Young-diagram inequalities for the SU(3) J₁–J₄ chain

For each n ∈ ℤ, the site aₙ has three states (colours), P swaps two sites, and

H = Σₙ [4 P(aₙ, aₙ₊₁) + P(aₙ, aₙ₊₄)].

Bound the ground-state energy per site, e, in exact rationals.

Bounds and percentage ranges are rounded outwards (lower ends down, upper ends up), but values after ≈ are rounded to the nearest. The gap and percentages come from the printed bounds.

Averaged over n, let x = ⟨P(aₙ, aₙ₊₁)⟩ and y = ⟨P(aₙ, aₙ₊₄)⟩, so that e = 4x + y. A block here is two groups of sites, with one coupling inside each and one between them. The sum P(A) of all swaps in a group equals Σ(column − row) over the boxes of its Young diagram, which has at most three rows and is written by row lengths. The swaps across are P(A; B) = P(A ∪ B) − P(A) − P(B), and α⊗β → γ gives the diagrams of A, B and A ∪ B. A block's lowest level is a linear inequality on the means, and a linear program combines these.

Single bonds give x ≥ −1 and y ≥ −1, so e ≥ −4 − 1 = −5. Such blocks of three gain nothing in x and y alone.

Blocks of four sites:
- P(a₁, a₆; a₂, a₅) is least for [11]⊗[2] → [211], at −2 + 1 − 1 = −2, tied with [2]⊗[11] → [211] and [2]⊗[2] → [22], so x + y ≥ −1 (the last optimum had −2).
Then e = 3x + (x + y) ≥ −3 − 1 = −4. An optimal point is x = −1, y = 0. Such blocks of five or six gain nothing in x and y alone.

Bring in the uncoupled p = ⟨P(aₙ, aₙ₊₂)⟩, which must cancel in the end:
- P(a₁, a₂, a₄, a₅, a₇; a₃) is least for [32]⊗[1] → [321], at 0 − 2 = −2, tied with [41]⊗[1] → [411], so 2x + y + 2p ≥ −2.
- P(a₁, a₃, a₄, a₆, a₉; a₅) is least for [32]⊗[1] → [321], at 0 − 2 = −2, tied with [41]⊗[1] → [411], so 2x + 2y + p ≥ −2.
- 2P(a₁, a₃; a₂) − P(a₁, a₃) is least for [11]⊗[1] → [111], at 2(−3 + 1) − (−1) = −3, tied with [2]⊗[1] → [21], so 4x − p ≥ −3.
Then e = (1/7)(2x + y + 2p) + (3/7)(2x + 2y + p) + (5/7)(4x − p) ≥ −2/7 − 6/7 − 15/7 = −23/7 ≈ −3.2857. An optimal point is x = −11/14, y = −1/7, p = −1/7.

All two-group blocks of up to six among nine consecutive sites, with 8 unknowns, give e ≥ −160/49 ≈ −3.2653 from 5 inequalities, a separate certificate that is not printed. The uncoupled p was picked with hindsight, by trying subsets of the means in this program's certificate.

From above, take products of antisymmetrized blocks. A swap is −1 inside one, and between blocks its mean is the chance of equal colours. Periods of 1, 2, 3 and 4 sites were searched.
- Single sites, repeated every three sites: give colour 1 to a₁, colour 2 to a₂ and colour 3 to a₃. Then x = 0 and y = 0, so e ≤ 0.
- Pairs, repeated every three sites: antisymmetrize a₂a₃ in colours {1, 2}; give colour 3 to a₁. Then x = (2×0 − 1)/3 = −1/3 and y = (2×0 + 1/2)/3 = 1/6, so e ≤ −7/6 ≈ −1.1667.
- Up to three sites, repeated every three sites: antisymmetrize a₁a₂a₃ in a singlet. Then x = (−2×1 + 1/3)/3 = −5/9 and y = 1/3, so e ≤ −17/9 ≈ −1.8889.

Numerically, weighted clusters of 9 sites certify e ≥ −2.848 (4 s), and a matrix-product state of bond dimension 32 certifies e ≤ −2.636 (3 s). The gap between the rational bounds −160/49 (from all two-group blocks) and −17/9 is 1.38, about 32% of the best upper bound's depth below the infinite-temperature energy of 5/3. By the numerical bounds, the rational lower bound's own error is 30 to 46% of that gap.

The matrix-product state has x = −0.6925, y = 0.1337 and p = 0.0405 (uncertified). Its excess over −23/7, which includes its own error, is the sum of each inequality's slack times its multiplier:

inequality | slack | multiplier | product
2x + y + 2p ≥ −2 | 0.8297 | 1/7 | 0.1185
2x + 2y + p ≥ −2 | 0.9229 | 3/7 | 0.3955
4x − p ≥ −3 | 0.1895 | 5/7 | 0.1354

These products, from the rounded means, add up to 0.6494.

With coupling J on the y bonds, e = 4x + Jy. Leaving out the uncoupled pairs, the inequalities above give:

J | optimal x, y | e ≥
0 to 4 | −1, 0 | −4
4 to 16 | 0, −1 | −J